Charge transfer with three strictly correlated electrons on 6 sites of a triangular lattice

A finite lattice model has three electrons, at most one per site. Along two unit vectors at 60°, the sites are A (1,0), B (0,2), C (7,0), D (8,0), E (5,1), F (5,2):

  A           C D
           E
  B         F

The softened Coulomb pair energy 200/√(r² + 1) is rounded to w = 141, 100, 89, 71, 43, 39, 37, 33, 32, 28, 27 at squared distances r² = 1, 3, 4, 7, 21, 25, 28, 36, 39, 49, 52. For 0 ≤ x ≤ 0.7 the mean occupations are ρ = A 0.2, B 0.1 + x, C 0.6, D 0.3 + x, E 1 − x, F 0.8 − x. A plan is a mixture of configurations (lists of occupied sites) with these means, and V(x) is the least mean repulsion of any plan.

The pair energies are
    B  C   D   E   F
A 100 33  28  43  37
B     32  27  43  39
C        141 100  89
D             71  71
E                141

Lower bounds. For a potential u on the sites, let c be the least of repulsion minus summed u over the 20 configurations. Averaging over a plan gives V(x) ≥ c + Σ u_i ρ_i(x), a line of slope u_B + u_D − u_E − u_F. Each u below is optimal at the stated x, and a configuration that attains c is in brackets.
1. At x = 0, u = (1, 0, 110, 63, 172, 155) has c = 176 − 283 = −107 (ACE) and Σuρ = 381.1 − 264x, so V ≥ 274.1 − 264x.
2. At x = 0.7, u = (1, 0, 166, 143, 107, 101) has c = 159 − 268 = −109 (ACF) and Σuρ = 330.5 − 65x, so V ≥ 221.5 − 65x.
3. Lines 1 and 2 cross at x ≈ 0.26, where u = (0, 1, 172, 138, 158, 143) has c = 159 − 315 = −156 (ACF) and Σuρ = 417.1 − 162x, so V ≥ 261.1 − 162x.
4. Lines 1 and 3 cross at x ≈ 0.13, where u = (1, 0, 184, 137, 172, 155) has c = 176 − 357 = −181 (ACE) and Σuρ = 447.7 − 190x, so V ≥ 266.7 − 190x.
5. Lines 2 and 3 cross at x ≈ 0.41, where u = (0, 1, 172, 142, 113, 102) has c = 159 − 274 = −115 (ACF) and Σuρ = 340.5 − 72x, so V ≥ 225.5 − 72x.
6. Lines 3 and 5 cross at x ≈ 0.40, where u = (0, 1, 172, 142, 154, 143) has c = 159 − 315 = −156 (ACF) and Σuρ = 414.3 − 154x, so V ≥ 258.3 − 154x.
7. Lines 2 and 5 cross at x ≈ 0.57, where u = (1, 0, 171, 143, 112, 101) has c = 159 − 273 = −114 (ACF) and Σuρ = 338.5 − 70x, so V ≥ 224.5 − 70x.

Upper bounds. At both ends, and wherever the highest line changes, a plan attains it:
x = 0: 0.4 CEF + 0.3 DEF + 0.1 ACE + 0.1 AEF + 0.1 BCE costs 0.4·330 + 0.3·283 + 0.1·176 + 0.1·221 + 0.1·175 = 274.1.
Lines 1 and 4, x = 7.4/74 = 0.1: 0.4 DEF + 0.2 BCE + 0.2 CEF + 0.1 ACE + 0.1 ACF costs 0.4·283 + 0.2·175 + 0.2·330 + 0.1·176 + 0.1·159 = 247.7.
Lines 4 and 3, x = 5.6/28 = 0.2: 0.4 DEF + 0.3 BCE + 0.2 ACF + 0.1 CDE costs 0.4·283 + 0.3·175 + 0.2·159 + 0.1·312 = 228.7.
Lines 3 and 6, x = 2.8/8 = 0.35: 0.3 BDE + 0.25 CDE + 0.2 ACF + 0.15 BCF + 0.1 DEF costs 0.3·141 + 0.25·312 + 0.2·159 + 0.15·160 + 0.1·283 = 204.4.
Lines 6 and 5, x = 32.8/82 = 0.4: 0.4 BDE + 0.2 ACF + 0.2 CDE + 0.1 BCF + 0.1 CDF costs 0.4·141 + 0.2·159 + 0.2·312 + 0.1·160 + 0.1·301 = 196.7.
Lines 5 and 7, x = 1/2 = 0.5: 0.4 BDE + 0.2 ACF + 0.2 BCD + 0.1 CDE + 0.1 CDF costs 0.4·141 + 0.2·159 + 0.2·200 + 0.1·312 + 0.1·301 = 189.5.
Lines 7 and 2, x = 3/5 = 0.6: 0.4 BCD + 0.3 BDE + 0.1 ACF + 0.1 ADE + 0.1 CDF costs 0.4·200 + 0.3·141 + 0.1·159 + 0.1·142 + 0.1·301 = 182.5.
x = 0.7: 0.6 BCD + 0.2 BDE + 0.1 ADE + 0.1 ADF costs 0.6·200 + 0.2·141 + 0.1·142 + 0.1·136 = 176.
Mixing neighbouring plans attains it in between, so V is exact throughout. Its greatest sag below its end-to-end chord is 21.34, and relative to that the largest gap was 65% with 2 lines, 9.5% with 3, 5.4% with 4, 1.7% with 5 and 0.67% with 6.

At a kink two potentials are optimal, so their difference stops a combination of counts n from fluctuating:
x | slope | in every optimal plan
0.1 | −264 → −190 | n(CD) = 1
0.2 | −190 → −162 | 13n(BD) + 11n(A) − 2n(E) = 11, and also n(AE) = 1
0.35 | −162 → −154 | n(D) − n(E) = 0
0.4 | −154 → −72 | n(EF) = 1
0.5 | −72 → −70 | n(AD) = 1
0.6 | −70 → −65 | n(CE) = 1
For any bias b between −154 and −72, V(x) − bx is least at x = 0.4.